Is there a gap in a qubit chain with the moves 001 ↔ 100 and 101 ↔ 111?

Each site of an infinite chain has the states |0⟩, |1⟩, and H = Σhᵢ, where hᵢ acts on 3 consecutive sites as P₁ + P₂ + P₃, with orthogonal projectors on
P₁: |001⟩ − 2|100⟩
P₂: 3|101⟩ − 2|111⟩
P₃: the span of |010⟩, |110⟩
Bound Δ, the infimum of the positive spectrum over all finite defects and domain walls between zero-energy states.

All bounds are rounded outwards (lower ones down, upper ones up). The percentage width comes from the printed bounds, as does the percentage after “at least”, which is rounded down.

Up to period 3, the repeating pattern on which no term acts is 0.

Upper bounds. H maps a finite defect in such patterns only to other shapes and positions of it, and any positive level among these is at least Δ (z is the Bloch phase per step, tried at ±1). A search of hundreds of defects for low levels gave this example:
- …000 1 000… only hops, in steps of 2. On it 5H = 10 − 2z − 2z⁻¹. At z = 1 this is 6/5.

On 4 sites, h₁+h₂ splits the strings on which it acts into connected classes:
0001 0100: [[1,−2], [−2,9]]/5, characteristic polynomial 5x² − 10x + 1, eigenvalues (5 − 2√5)/5, (5 + 2√5)/5
0010 1000: [[6,−2], [−2,4]]/5, characteristic polynomial 5x² − 10x + 4, eigenvalues (5 − √5)/5, (5 + √5)/5
0011 1001 1100: [[1,−2,0], [−2,5,−2], [0,−2,9]]/5, characteristic polynomial (x − 1)(25x² − 50x + 1), eigenvalues (5 − 2√6)/5, 1, (5 + 2√6)/5
0101 0111: [[22,−6], [−6,4]]/13, characteristic polynomial 13x² − 26x + 4, eigenvalues (13 − 3√13)/13, (13 + 3√13)/13
0110: 1
1010 1110: [[22,−6], [−6,17]]/13, eigenvalues 1, 2
1011 1101 1111: [[9,0,−6], [0,22,−6], [−6,−6,8]]/13, characteristic polynomial (x − 1)(169x² − 338x + 36), eigenvalues (13 − √133)/13, 1, (13 + √133)/13

On 5 sites, h₁+h₂+h₃ has these lowest classes:
00001 00100 10000: [[1,−2,0], [−2,10,−2], [0,−2,4]]/5, characteristic polynomial 25x³ − 75x² + 46x − 4, eigenvalues 0.104, 0.701, 2.19
00010 01000: [[6,−2], [−2,9]]/5, eigenvalues 1, 2
00011 01001 01100: [[1,−2,0], [−2,10,−2], [0,−2,9]]/5, characteristic polynomial 25x³ − 100x² + 101x − 10, eigenvalues 0.111, 1.53, 2.36
00101 00111 10001 10011 10100 11001 11100: [[123,−30,−26,0,0,0,0], [−30,33,0,−26,0,0,0], [−26,0,65,0,−26,0,0], [0,−26,0,65,0,−26,0], [0,0,−26,0,162,0,−30], [0,0,0,−26,0,130,−26], [0,0,0,0,−30,−26,137]]/65, eigenvalues 0.155, 0.773, 1.03, 1.66, …
00110 10010 11000: [[6,−2,0], [−2,10,−2], [0,−2,9]]/5, eigenvalues 1, 8/5, 12/5
01011 01101 01111: [[22,0,−6], [0,22,−6], [−6,−6,8]]/13, eigenvalues 4/13, 22/13, 2
10101 10111 11011 11101 11111: [[31,−6,0,−6,0], [−6,13,0,0,−6], [0,0,22,0,−6], [−6,0,0,26,−6], [0,−6,−6,−6,12]]/13, characteristic polynomial (x − 2)(2197x⁴ − 13182x³ + 25779x² − 18406x + 3288), eigenvalues 0.263, 1.15, 1.74, 2, …

A short certificate, checked exactly, is M = 0.55{h₁,h₂} + 0.4{h₂,h₃} + 0.05{h₃,h₄} + 0.78{h₁,h₃} + 0.22{h₂,h₄} + {h₁,h₄} + ΣᵢΣ_P aᵢ(P) Pᵢ ≥ 0, where h = ΣP:
projector | a₁, a₂, a₃, a₄ | 1 − Σa
P₁ | 0.23, −0.4, 0.44, 0.04 | 0.69
P₂ | −0.5, −0.17, 0.25, 0.73 | 0.69
P₃ | −0.39, 0.24, 0.44, 0.02 | 0.69
The anticommutators have total weight 1 at each distance up to 3, as in H², and farther terms commute and have products ≥ 0. So the translates of M add up to at most H² − 0.69H, and Δ ≥ 0.69.

Lower bounds. Let εₘ be the least nonzero level of m consecutive terms with open ends. Terms more than 2 apart commute, so their products are ≥ 0, and ‖h‖ ≤ 1. Squaring the block and adding its translates, as Knabe did, then gives Δ ≥ (mεₘ − 2²)/(m − 2), which no length below makes positive. More flexibly, a semidefinite program makes Σᵢⱼhᵢhⱼ/(m − |i − j|) − γΣhᵢ/m + Y⊗1 − 1⊗Y ≥ 0 on the block, where Y acts on the excited states of m − 1 terms, within each class of strings that they connect. Over all translates Y cancels and only distant products are missing, so H² ≥ γH and Δ ≥ γ.
m | largest matrix | εₘ ≥ | in the class of | unknowns in Y | γ | seconds
3 | 7 | 0.1039 | 00001 | 25 | 0.627 | 0.06
4 | 13 | 0.1108 | 000001 | 79 | 0.933 | 0.09
5 | 25 | 0.1107 | 0000001 | 258 | 1.19999 | 0.1
6 | 46 | 0.1110 | 00000001 | – | not run | 0.03
7 | 84 | 0.1110 | 000000001 | – | not run | 0.04
8 | 157 | 0.1111 | 0000000001 | – | not run | 0.1
9 | 317 | 0.1111 | 00000000001 | – | not run | 0.3

What mattered at m = 5. Each version of that inequality is limited by a worst block state (uncertified), whose products at distance 0, 1, … add up to about the best γ, in units of its energy. With Y = 0 it has <1, 1, 4, 41, 54% of its energy on successive terms, whereas Y forces equal shares.
version | % of its energy in the leading parts of h | products by distance | γ
Y = 0 | P₁: 58, P₃: 42 | 1.000, −0.952, −0.203, ≈0, ≈0 | none
no products beyond distance 2 | P₃: 66, P₂: 34 | 1.000, −0.473, 0.118 | 0.645
full | P₃: 83, P₁: 17 | 1.000, 0.333, −0.133, ≈0, ≈0 | 1.19999

So 1.19999 ≤ Δ ≤ 6/5, a width of under 0.001% of the upper bound. The level ε₉ ≤ 0.1112, with ≈0, ≈0, ≈0, <1, <1, 2, 3, 42, 53% of its energy on successive terms, lies at least 90% below Δ: the ends put it inside the bulk gap.